Consistent marginals for the spin-3/2 Heisenberg bond-alternating chain with single-ion anisotropy

Each cell n ∈ ℤ has spins aₙ and bₙ of length 3/2 (ħ = 1), and

H = Σₙ [aₙ·bₙ + 0.75 bₙ·aₙ₊₁ + 0.25 [(aᶻₙ)² + (bᶻₙ)²]].

Bound the ground-state energy per cell, e, by requiring a cluster's density matrix to look translation invariant.

Gaps and percentages come from the printed, rounded numbers, unless stated otherwise.

On the consecutive sites a₁, b₁, a₂, b₂, a₃ (written a₁…a₃), sharing each term equally among its copies gives

K = (1/2) (a₁·b₁ + a₂·b₂) + (3/8) (b₁·a₂ + b₂·a₃) + (1/12) [(aᶻ₁)² + (aᶻ₂)² + (aᶻ₃)²] + (1/8) [(bᶻ₁)² + (bᶻ₂)²],

whose translates add up to H. The lowest sectors of K begin at −4.6840 for total Sᶻ = ±½ (155 states), −4.505 for ±3/2 (135) and −3.858 for ±5/2 (101). So e ≥ −4.6840 (bounds are verified and rounded outwards). Averaged over translations, the true state has the same reduced density matrix (marginal) on a₁b₁a₂ and a₂b₂a₃, and minimizing ⟨K⟩ under that condition raises the bound to −4.5856. To see what matters, each row below requires one more operator to have the same mean on all its copies in the cluster. Each was picked for its gain and simplicity, from up to 13 tried at that step.

operator | copies' means in the previous optimal density matrix | e ≥ | part of the full gain so far | lost if only this row is dropped (from unrounded values)
bˣₙaˣₙ₊₁ + bʸₙaʸₙ₊₁ | −2.10, −2.45 | −4.6343 | 51% | 0.9%
aˣₙbˣₙ + aʸₙbʸₙ | −2.54, −2.32 | −4.6030 | 82% | 1%
(aᶻₙ)² | 0.85, 0.85, 0.59 | −4.5950 | 90% | 2%
aₙ·bₙ | −3.040, −2.986 | −4.5925 | 93% | 2%
bₙ·aₙ₊₁ | −2.677, −2.710 | −4.5915 | 94% | 2%
(bᶻₙ)²(aᶻₙ₊₁)² | 0.910, 0.873 | −4.5906 | 95% | 0.9%
(aᶻₙ)³bᶻₙ | −0.991, −1.012 | −4.5901 | 95% | 0.5%

The multipliers of these conditions add terms that cancel between translates. Rounded, they give the certificate

K′ = 0.32 a₁·b₁ + 0.68 a₂·b₂ + 0.48 b₁·a₂ + 0.27 b₂·a₃ + 0.08 (aᶻ₁)² + 0.15 (aᶻ₂)² + 0.02 (aᶻ₃)² + 0.125 (bᶻ₁)² + 0.125 (bᶻ₂)² + 0.1 (bˣ₁aˣ₂ + bʸ₁aʸ₂) − 0.1 (bˣ₂aˣ₃ + bʸ₂aʸ₃) − 0.16 (aˣ₁bˣ₁ + aʸ₁bʸ₁) + 0.16 (aˣ₂bˣ₂ + aʸ₂bʸ₂) + 0.04 (bᶻ₁)²(aᶻ₂)² − 0.04 (bᶻ₂)²(aᶻ₃)² + 0.04 (aᶻ₁)³bᶻ₁ − 0.04 (aᶻ₂)³bᶻ₂.

The lowest sectors of K′ begin at −4.5910 for total Sᶻ = ±½, −4.579 for ±3/2 and −4.253 for ±5/2. So e ≥ −4.5910. The last row's −4.5901 uses the multipliers before rounding, and the full −4.5856 uses all the conditions, in separate certificates.

Matrix-product states of bond dimension χ give e ≤ −4.329 (χ = 2), −4.445 (χ = 4), −4.468 (χ = 8), −4.471 (χ = 16) and −4.472 (χ = 32). The best product state found has −3.580, so the correlation energy is about 0.892. The table's three lower bounds impose no condition, equal means for the terms of H, and equal marginals. The gap from the third to −4.472 is given relative to the correlation energy.

best cluster tried of each length | states | no condition | terms of H | marginals | gap | time
a₁b₁a₂ | 64 | −4.839 | −4.833 | −4.833 | 40% | 0.4 s
a₁…b₂ | 256 | −4.759 | −4.728 | −4.728 | 29% | 0.2 s
a₁…a₃ | 1024 | −4.6840 | −4.596 | −4.5856 | 13% | 3 s

Hence −4.5856 ≤ e ≤ −4.472. The lower bound comes from the marginals on a₁…a₃, by a separate certificate that is not printed. On a₁…a₃, operators outside H close 8% of the gap left at −4.596.

uncertified mean | optimum on 5 spins | trial state
aₙ·bₙ | −3.001 | −2.957
bₙ·aₙ₊₁ | −2.683 | −2.603
(aᶻₙ)² | 0.844 | 0.874
(bᶻₙ)² | 0.868 | 0.874
bˣₙaˣₙ₊₁ + bʸₙaʸₙ₊₁ | −2.244 | −2.170
aˣₙbˣₙ + aʸₙbʸₙ | −2.443 | −2.397
(bᶻₙ)²(aᶻₙ₊₁)² | 0.890 | 0.911
(aᶻₙ)³bᶻₙ | −1.020 | −1.038

The optimum has entropy 1.34 bits on a₁…a₃ but 2.30 on a₁b₁a₂, a drop that no translation-invariant state can have.

With coefficient g on O = (aᶻₙ)² + (bᶻₙ)², equal marginals within a₁…a₃ and freshly optimized trial states with χ ≤ 16 give:

g | e ≥ | e ≤ | product state | gap | ⟨O⟩ at the optimum | in the trial state
0.125 | −4.816 | −4.703 | −3.754 | 12% | 2.001 | 1.974
0.25 | −4.5856 | −4.471 | −3.580 | 13% | 1.711 | 1.747
0.375 | −4.383 | −4.263 | −3.412 | 14% | 1.559 | 1.593
0.5 | −4.195 | −4.072 | −3.253 | 15% | 1.453 | 1.473
0.75 | −3.854 | −3.727 | −2.952 | 16% | 1.282 | 1.290